Density-matrix bounds for hydrazine (H₂NNH₂) as it twists about N1–N2, (6e, 6o)

The model geometry is C2, with these bond lengths in Å: N1–N2 1.40; N1–H1, N2–H3 1.02; N1–H2, N2–H4 1.01. Angles: H1–N1–N2 114°, H2–N1–N2 110°. Dihedrals: H1–N1–N2–H3 −32°, H2–N1–N2–H3 91°. From there the two halves turn rigidly about N1–N2, until the dihedral H1–N1–N2–H3 is θ = 0°, 30°, 60°, 90°, 120°, 150° and 180°. At each point H is the Coulomb Hamiltonian of 6 electrons in the 6 natural orbitals of a ¹A CASSCF/cc-pVDZ solution, with 6 inner orbitals (3 a, 3 b) kept full. This finite model is defined by its integrals in double precision, and its lower bounds say nothing about the continuum.

Orbitals at 30° (C2 labels; main atomic weights):
1 (a): σ(N1–H1, N2–H3); N 2p 57%, H1/H3 1s 30%
2 (b): σ(N1–H1, N2–H3); N 2p 49%, H1/H3 1s 40%
3 (a): σ(N1–N2); N 2p 88%
4 (b): σ*(N1–N2); N 2p 56%, N 2s 31%
5 (a): σ*(N1–H1, N2–H3); H1/H3 1s 57%, N 2p 24%
6 (b): σ*(N–N, N–H); N 2p 49%, H1/H3 1s 46%

E(θ) is H's lowest singlet eigenvalue, in millihartree (mEh) from −111.174 hartree. The correlation energy will mean its depth below the restricted Hartree–Fock solution of H that is reached from Φ, the closed-shell determinant of these orbitals with most weight in that state. How do the lower bounds hold up along this path, and do MP2 or coupled cluster fall below them?

Energy bounds are rounded outwards (lower ones down, upper ones up), and MP2, CCSD and CCSD(T) energies towards E. The bounds' gaps, and the percentages that follow, come from the printed numbers.

⟨H⟩ is linear in the one- and two-electron density matrices (the moments), so its minimum under conditions that every state obeys is a lower bound, here certified in interval arithmetic. The minimizing moments are called the optimum. With annihilators a, occupations n = a†a and their total N, ⟨B†B⟩ ≥ 0 for any linear combination B of monomials aa (D), a†a† (Q) or a†a (G). For aaa (T1) or a†aa (T2), the three-electron terms cancel in ⟨B†B + BB†⟩ ≥ 0. The moments are spin-invariant, and obey the sum rules ⟨X(N − 6)⟩ = ⟨XS_z⟩ = 0 for X = 1 or a†a.

Full CI gives the trial state Ψ (¹A), which is numerically exact, so the gaps below are the lower bounds' own slack.
θ | natural occupations | weight of Φ | correlation energy | E ≤
0° | 1.98 1.98 1.98 0.03 0.02 0.02 | 0.97 | 68.3 | −74.560
30° | 1.98 1.98 1.98 0.03 0.02 0.02 | 0.97 | 68.3 | −68.201
60° | 1.98 1.98 1.98 0.03 0.02 0.02 | 0.97 | 68.4 | −65.689
90° | 1.98 1.98 1.98 0.03 0.02 0.02 | 0.97 | 68.5 | −68.454
120° | 1.98 1.98 1.98 0.03 0.02 0.02 | 0.97 | 68.4 | −73.797
150° | 1.98 1.98 1.98 0.03 0.02 0.02 | 0.97 | 68.1 | −76.369
180° | 1.98 1.98 1.98 0.03 0.02 0.02 | 0.97 | 67.9 | −72.037

Lower bounds, with each gap as a share of the correlation energy:
θ | DQ | DQG | DQG+T1 | DQG+T1+T2
0° | −212.7 (202%) | −77.63 (4.5%) | −75.098 (0.79%) | −74.647 (0.13%)
30° | −205.9 (202%) | −71.25 (4.5%) | −68.718 (0.76%) | −68.288 (0.13%)
60° | −201.9 (199%) | −68.65 (4.3%) | −66.182 (0.72%) | −65.773 (0.12%)
90° | −202.3 (195%) | −71.41 (4.3%) | −68.949 (0.72%) | −68.533 (0.12%)
120° | −205.1 (192%) | −76.86 (4.5%) | −74.319 (0.76%) | −73.873 (0.11%)
150° | −205.8 (190%) | −79.56 (4.7%) | −76.917 (0.80%) | −76.445 (0.11%)
180° | −200.7 (189%) | −75.25 (4.7%) | −72.593 (0.82%) | −72.113 (0.11%)
mean seconds | 0.05 | 0.1 | 0.2 | 0.8

Next is the DQG optimum, uncertified. An eigenvalue is the least value of a condition's mean square over B with coefficients of norm 1 (– if above −10⁻⁵).
θ | DQG gap | largest difference from Ψ's occupations | T1 eigenvalue | T2 eigenvalue | gap closed by T1
0° | 3.07 | 0.0023 | −0.0026 | −0.0041 | 82%
30° | 3.049 | 0.0023 | −0.0024 | −0.0039 | 83%
60° | 2.961 | 0.0025 | −0.0022 | −0.0038 | 83%
90° | 2.956 | 0.0025 | −0.0022 | −0.0038 | 83%
120° | 3.063 | 0.0028 | −0.0023 | −0.0039 | 83%
150° | 3.191 | 0.0030 | −0.0025 | −0.0041 | 83%
180° | 3.213 | 0.0031 | −0.0026 | −0.0044 | 83%

At 30°, Ψ has the leading weights |222000⟩ 0.968, |220200⟩ 0.0058, |112011⟩ 0.0054 (digits are occupations of that point's natural orbitals, in order). The DQG optimum violates T2, for example on orbitals 3 [σ(N1–N2)], 4 [σ*(N1–N2)] and 6 [σ*(N–N, N–H)]. Take B₁ = a†₄↓a₆↑a₃↑ and B₂ = a†₄↓a₄↑a₃↑ (braces are anticommutators).
rounded mean of | Ψ | DQG
{B₁†, B₁} = n₃↑(1−n₄↓)n₆↑ + (1−n₃↑)n₄↓(1−n₆↑) = n₄↓ − n₃↑n₄↓ + n₃↑n₆↑ − n₄↓n₆↑ | 0.0122 | 0.0105
{B₂†, B₂} = n₃↑n₄↑(1−n₄↓) + (1−n₃↑)(1−n₄↑)n₄↓ | 0.0035 | 0.0017
{B₁†, B₂} = [n₃↑(1−n₄↓) − (1−n₃↑)n₄↓]a†₆↑a₄↑ = (n₃↑ − n₄↓)a†₆↑a₄↑ | 0.0062 | 0.0054
In the last column the cross term's size exceeds the Cauchy–Schwarz limit √(0.0105×0.0017) = 0.0042. For B = B₁ − 2B₂, ⟨B†B + BB†⟩ = 0.0105 + 4×0.0017 − 4×0.0054 = −0.0043, against 0.0014 in Ψ. Alone, this 2×2 block gives E ≥ −71.10, closing 4.9% of the gap.

That optimum also violates T1, for example on orbitals 1, 2 [σ(N1–H1, N2–H3)], 3 [σ(N1–N2)] and 4 [σ*(N1–N2)]. Take B₁ = a₄↑a₂↑a₁↑ and B₂ = a₄↑a₃↑a₂↑.
rounded mean of | Ψ | DQG
{B₁†, B₁} = n₁↑n₂↑n₄↑ + (1−n₁↑)(1−n₂↑)(1−n₄↑) = 1 − n₁↑ − n₂↑ − n₄↑ + n₁↑n₂↑ + n₁↑n₄↑ + n₂↑n₄↑ | 0.0082 | 0.0061
{B₂†, B₂} = n₂↑n₃↑n₄↑ + (1−n₂↑)(1−n₃↑)(1−n₄↑) | 0.0024 | 0.0020
{B₁†, B₂} = −[n₂↑n₄↑ − (1−n₂↑)(1−n₄↑)]a†₁↑a₃↑ = (1 − n₂↑ − n₄↑)a†₁↑a₃↑ | −0.0037 | −0.0047
In the last column the cross term's size exceeds the Cauchy–Schwarz limit √(0.0061×0.0020) = 0.0035. For B = B₁ + 2B₂, ⟨B†B + BB†⟩ = 0.0061 + 4×0.0020 − 4×0.0047 = −0.0047, against 0.0030 in Ψ. Alone, this 2×2 block gives E ≥ −71.20, closing 1.6% of the gap.

At 60°, Ψ has the leading weights |222000⟩ 0.968, |220200⟩ 0.0059, |112011⟩ 0.0055. The DQG optimum violates T2, for example on orbitals 3 [σ(N1–N2)], 4 [σ*(N1–N2)] and 6 [σ*(N–N, N–H)]. Take B₁ = a†₄↓a₆↑a₃↑ and B₂ = a†₄↓a₄↑a₃↑.
rounded mean of | Ψ | DQG
{B₁†, B₁} = n₃↑(1−n₄↓)n₆↑ + (1−n₃↑)n₄↓(1−n₆↑) = n₄↓ − n₃↑n₄↓ + n₃↑n₆↑ − n₄↓n₆↑ | 0.0122 | 0.0106
{B₂†, B₂} = n₃↑n₄↑(1−n₄↓) + (1−n₃↑)(1−n₄↑)n₄↓ | 0.0036 | 0.0020
{B₁†, B₂} = [n₃↑(1−n₄↓) − (1−n₃↑)n₄↓]a†₆↑a₄↑ = (n₃↑ − n₄↓)a†₆↑a₄↑ | −0.0063 | −0.0056
In the last column the cross term's size exceeds the Cauchy–Schwarz limit √(0.0106×0.0020) = 0.0046. For B = B₁ + 2B₂, ⟨B†B + BB†⟩ = 0.0106 + 4×0.0020 − 4×0.0056 = −0.0038, against 0.0014 in Ψ. Alone, this 2×2 block, the better of two tried, gives E ≥ −68.52, closing 4.4% of the gap.

At 180°, where the DQG gap is largest in mEh, Ψ has the leading weights |222000⟩ 0.968, |220200⟩ 0.0048, |112011⟩ 0.0045. The DQG optimum violates T2, for example on orbitals 3 [σ(N1–N2)], 4 [σ*(N1–N2)] and 6 [σ*(N–N, N–H)]. Take B₁ = a†₄↓a₆↑a₃↑ and B₂ = a†₄↓a₄↑a₃↑.
rounded mean of | Ψ | DQG
{B₁†, B₁} = n₃↑(1−n₄↓)n₆↑ + (1−n₃↑)n₄↓(1−n₆↑) = n₄↓ − n₃↑n₄↓ + n₃↑n₆↑ − n₄↓n₆↑ | 0.0108 | 0.0103
{B₂†, B₂} = n₃↑n₄↑(1−n₄↓) + (1−n₃↑)(1−n₄↑)n₄↓ | 0.0037 | 0.0017
{B₁†, B₂} = [n₃↑(1−n₄↓) − (1−n₃↑)n₄↓]a†₆↑a₄↑ = (n₃↑ − n₄↓)a†₆↑a₄↑ | 0.0060 | 0.0053
In the last column the cross term's size exceeds the Cauchy–Schwarz limit √(0.0103×0.0017) = 0.0042. For B = B₁ − 2B₂, ⟨B†B + BB†⟩ = 0.0103 + 4×0.0017 − 4×0.0053 = −0.0041, against 0.0016 in Ψ. Alone, this 2×2 block gives E ≥ −75.15, closing 3.1% of the gap.

That optimum also violates T1, for example on orbitals 1 [mixed], 2 [σ(N–N, N–H)], 3 [σ(N1–N2)], 4 [σ*(N1–N2)] and 5 [σ*(N1–H1, N2–H3)]. Take B₁ = a₅↑a₃↑a₂↑ and B₂ = a₄↑a₃↑a₁↑.
rounded mean of | Ψ | DQG
{B₁†, B₁} = n₂↑n₃↑n₅↑ + (1−n₂↑)(1−n₃↑)(1−n₅↑) = 1 − n₂↑ − n₃↑ − n₅↑ + n₂↑n₃↑ + n₂↑n₅↑ + n₃↑n₅↑ | 0.0045 | 0.0035
{B₂†, B₂} = n₁↑n₃↑n₄↑ + (1−n₁↑)(1−n₃↑)(1−n₄↑) | 0.0035 | 0.0030
{B₁†, B₂} = [n₃↑ + (1−n₃↑)]a†₂↑a†₅↑a₄↑a₁↑ = a†₂↑a†₅↑a₄↑a₁↑ | 0.0036 | 0.0042
In the last column the cross term's size exceeds the Cauchy–Schwarz limit √(0.0035×0.0030) = 0.0032. For B = B₁ − B₂, ⟨B†B + BB†⟩ = 0.0035 + 0.0030 − 2×0.0042 = −0.0019, against 0.0008 in Ψ. Alone, this 2×2 block gives E ≥ −75.20, closing 1.6% of the gap.

MP2, CCSD (iterated from the CISD amplitudes) and CCSD(T) are floating-point values for the same H, on the restricted Hartree–Fock solution that Φ relaxes to.
θ | HOMO–LUMO gap (hartree) | MP2 | CCSD | CCSD(T)
0° | 1.34 | −55.9 | −74.412 | −74.496
30° | 1.34 | −49.5 | −68.060 | −68.138
60° | 1.32 | −46.9 | −65.555 | −65.628
90° | 1.30 | −49.6 | −68.323 | −68.394
120° | 1.28 | −54.9 | −73.665 | −73.736
150° | 1.28 | −57.7 | −76.234 | −76.307
180° | 1.27 | −53.4 | −71.899 | −71.975
All the values shown lie above the upper bounds, and so above E.

One point's lower bound and another's upper bound enclose E(60°) − E(150°), which the trial energies put at 10.68.
conditions | at least | at most | width over that
DQG | −68.65 − (−76.369) = 7.719 | −65.689 − (−79.56) = 13.871 | 58%
DQG+T1 | −66.182 − (−76.369) = 10.187 | −65.689 − (−76.917) = 11.228 | 9.7%
DQG+T1+T2 | −65.773 − (−76.369) = 10.596 | −65.689 − (−76.445) = 10.756 | 1.5%
DQG+T1 proves that 150° is the lowest of these points in this orbital space, whereas DQG cannot rule out 0° or 120°.